Local energies for Rydberg atoms with blockade on a Möbius ladder of four rungs

The bonds ⟨ij⟩ are 1–2, 1–5, 1–8, 2–3, 2–6, 3–4, 3–7, 4–5, 4–8, 5–6, 6–7, 7–8. Each atom is 0 or 1 (excited, at energy δ), and bonded atoms are never both excited. Each allowed flip has amplitude −g. Enclose the lowest eigenvalue E₀ for
  (a) g = 1; δ = −4
  (b) g = 2; δ = −3
  (c) g = 2; δ = −1

Bounds are rounded outwards (lower ones down, upper ones up). Percentages come from the rounded numbers as printed.

(a) No off-diagonal element is positive, so by Perron–Frobenius some ground state is nonnegative and has every symmetry. Up to the site permutations (1 2 3 4 5 6 7 8) and (1 3)(4 8)(5 7), the amplitudes (with their weights) are ψ₁ on 00000000 (1), ψ₂ on 10000000 (8), ψ₃ on 10100000 (8), ψ₄ on 10010000 (8), ψ₅ on 10100100 (8). The weight w counts the configurations that share an amplitude. H is symmetric for the squared norm Σ wψ², and ⟨H⟩ = Σ wψ(Hψ)/Σ wψ². On the amplitudes, H acts as
  (Hψ)₁ = −8ψ₂
  (Hψ)₂ = −ψ₁ − 4ψ₂ − 2ψ₃ − 2ψ₄
  (Hψ)₃ = −2ψ₂ − 8ψ₃ − ψ₅
  (Hψ)₄ = −2ψ₂ − 8ψ₄ − 2ψ₅
  (Hψ)₅ = −ψ₃ − 2ψ₄ − 12ψ₅
The row sums are −8, −9, −11, −12, −15, so E₀ ≥ −15 (Gershgorin).

For any positive ψ, the lowest level is a weighted average of the entry-by-entry ratios Hψ/ψ, as the overlap of ψ with that nonnegative ground state shows. So the least ratio is a lower bound (Barta), while ⟨H⟩ is an upper bound. ψ = (2, 2, 2, 3, 6) gives Hψ = (−16, −20, −26, −40, −80), with ratios of about −8, −10, −13, −13.33, −13.33. The least gives E₀ ≥ −40/3 ≥ −13.3334, and ⟨H⟩ = (−32 − 320 − 416 − 960 − 3840)/(4 + 32 + 32 + 72 + 288) = −1392/107 ≤ −13.0093.

ψ = (2, 2, 3, 5, 11) gives Hψ = (−16, −26, −39, −66, −145), with ratios of about −8, −13, −13, −13.2, −13.18. The least gives E₀ ≥ −66/5 = −13.2, and ⟨H⟩ = (−32 − 416 − 936 − 2640 − 12760)/(4 + 32 + 72 + 200 + 968) = −4196/319 ≤ −13.1536.

ψ = (8, 13, 20, 35, 77) gives Hψ = (−104, −170, −263, −460, −1014), with ratios of about −13, −13.08, −13.15, −13.14, −13.17. The least gives E₀ ≥ −1014/77 ≥ −13.1689, and ⟨H⟩ = (−832 − 17680 − 42080 − 128800 − 624624)/(64 + 1352 + 3200 + 9800 + 47432) ≤ −13.1615.

Hence −13.1689 ≤ E₀ ≤ −13.1615, a gap of 0.64% of the trial energy's depth below the best unsymmetrized configuration (at −12). Numerically (uncertified) E₀ ≈ −13.16162, so the lower bound has 98% of the slack.

(b) Now
  (Hψ)₁ = −16ψ₂
  (Hψ)₂ = −2ψ₁ − 3ψ₂ − 4ψ₃ − 4ψ₄
  (Hψ)₃ = −4ψ₂ − 6ψ₃ − 2ψ₅
  (Hψ)₄ = −4ψ₂ − 6ψ₄ − 4ψ₅
  (Hψ)₅ = −2ψ₃ − 4ψ₄ − 9ψ₅
The row sums are −16, −13, −12, −14, −15, so E₀ ≥ −16.

ψ = (6, 5, 4, 6, 6) gives Hψ = (−80, −67, −56, −80, −86), with ratios of about −13.33, −13.4, −14, −13.33, −14.33. The least gives E₀ ≥ −43/3 ≥ −14.3334, and ⟨H⟩ = (−480 − 2680 − 1792 − 3840 − 4128)/(36 + 200 + 128 + 288 + 288) = −646/47 ≤ −13.7446.

ψ = (17, 14, 12, 17, 19) gives Hψ = (−224, −192, −166, −234, −263), with ratios of about −13.18, −13.71, −13.83, −13.76, −13.84. The least gives E₀ ≥ −263/19 ≥ −13.8422, and ⟨H⟩ = (−3808 − 21504 − 15936 − 31824 − 39976)/(289 + 1568 + 1152 + 2312 + 2888) ≤ −13.7712.

ψ = (36, 31, 27, 38, 43) gives Hψ = (−496, −425, −372, −524, −593), with ratios of about −13.78, −13.71, −13.78, −13.79, −13.79. The least gives E₀ ≥ −593/43 ≥ −13.7907, and ⟨H⟩ = (−17856 − 105400 − 80352 − 159296 − 203992)/(1296 + 7688 + 5832 + 11552 + 14792) ≤ −13.7729.

Hence −13.7907 ≤ E₀ ≤ −13.7729, a gap of 0.37% of the trial energy's depth below the best unsymmetrized configuration (at −9). Numerically E₀ ≈ −13.7731, so the lower bound has 99% of the slack.

(c) Now
  (Hψ)₁ = −16ψ₂
  (Hψ)₂ = −2ψ₁ − ψ₂ − 4ψ₃ − 4ψ₄
  (Hψ)₃ = −4ψ₂ − 2ψ₃ − 2ψ₅
  (Hψ)₄ = −4ψ₂ − 2ψ₄ − 4ψ₅
  (Hψ)₅ = −2ψ₃ − 4ψ₄ − 3ψ₅
The row sums are −16, −11, −8, −10, −9, so E₀ ≥ −16.

ψ = (5, 3, 2, 3, 2) gives Hψ = (−48, −33, −20, −26, −22), with ratios of about −9.6, −11, −10, −8.67, −11. The least gives E₀ ≥ −11, and ⟨H⟩ = (−240 − 792 − 320 − 624 − 352)/(25 + 72 + 32 + 72 + 32) = −2328/233 ≤ −9.9914.

ψ = (19, 12, 8, 10, 8) gives Hψ = (−192, −122, −80, −100, −80), with ratios of about −10.11, −10.17, −10, −10, −10. The least gives E₀ ≥ −61/6 ≥ −10.1667, and ⟨H⟩ = (−3648 − 11712 − 5120 − 8000 − 5120)/(361 + 1152 + 512 + 800 + 512) ≤ −10.0689.

ψ = (46, 29, 19, 24, 19) gives Hψ = (−464, −293, −192, −240, −191), with ratios of about −10.09, −10.10, −10.11, −10, −10.05. The least gives E₀ ≥ −192/19 ≥ −10.1053, and ⟨H⟩ = (−21344 − 67976 − 29184 − 46080 − 29032)/(2116 + 6728 + 2888 + 4608 + 2888) ≤ −10.0694.

Hence −10.1053 ≤ E₀ ≤ −10.0694, a gap of 0.51% of the trial energy's depth below the best unsymmetrized configuration (at −3). Numerically E₀ ≈ −10.0697, so the lower bound has over 99% of the slack.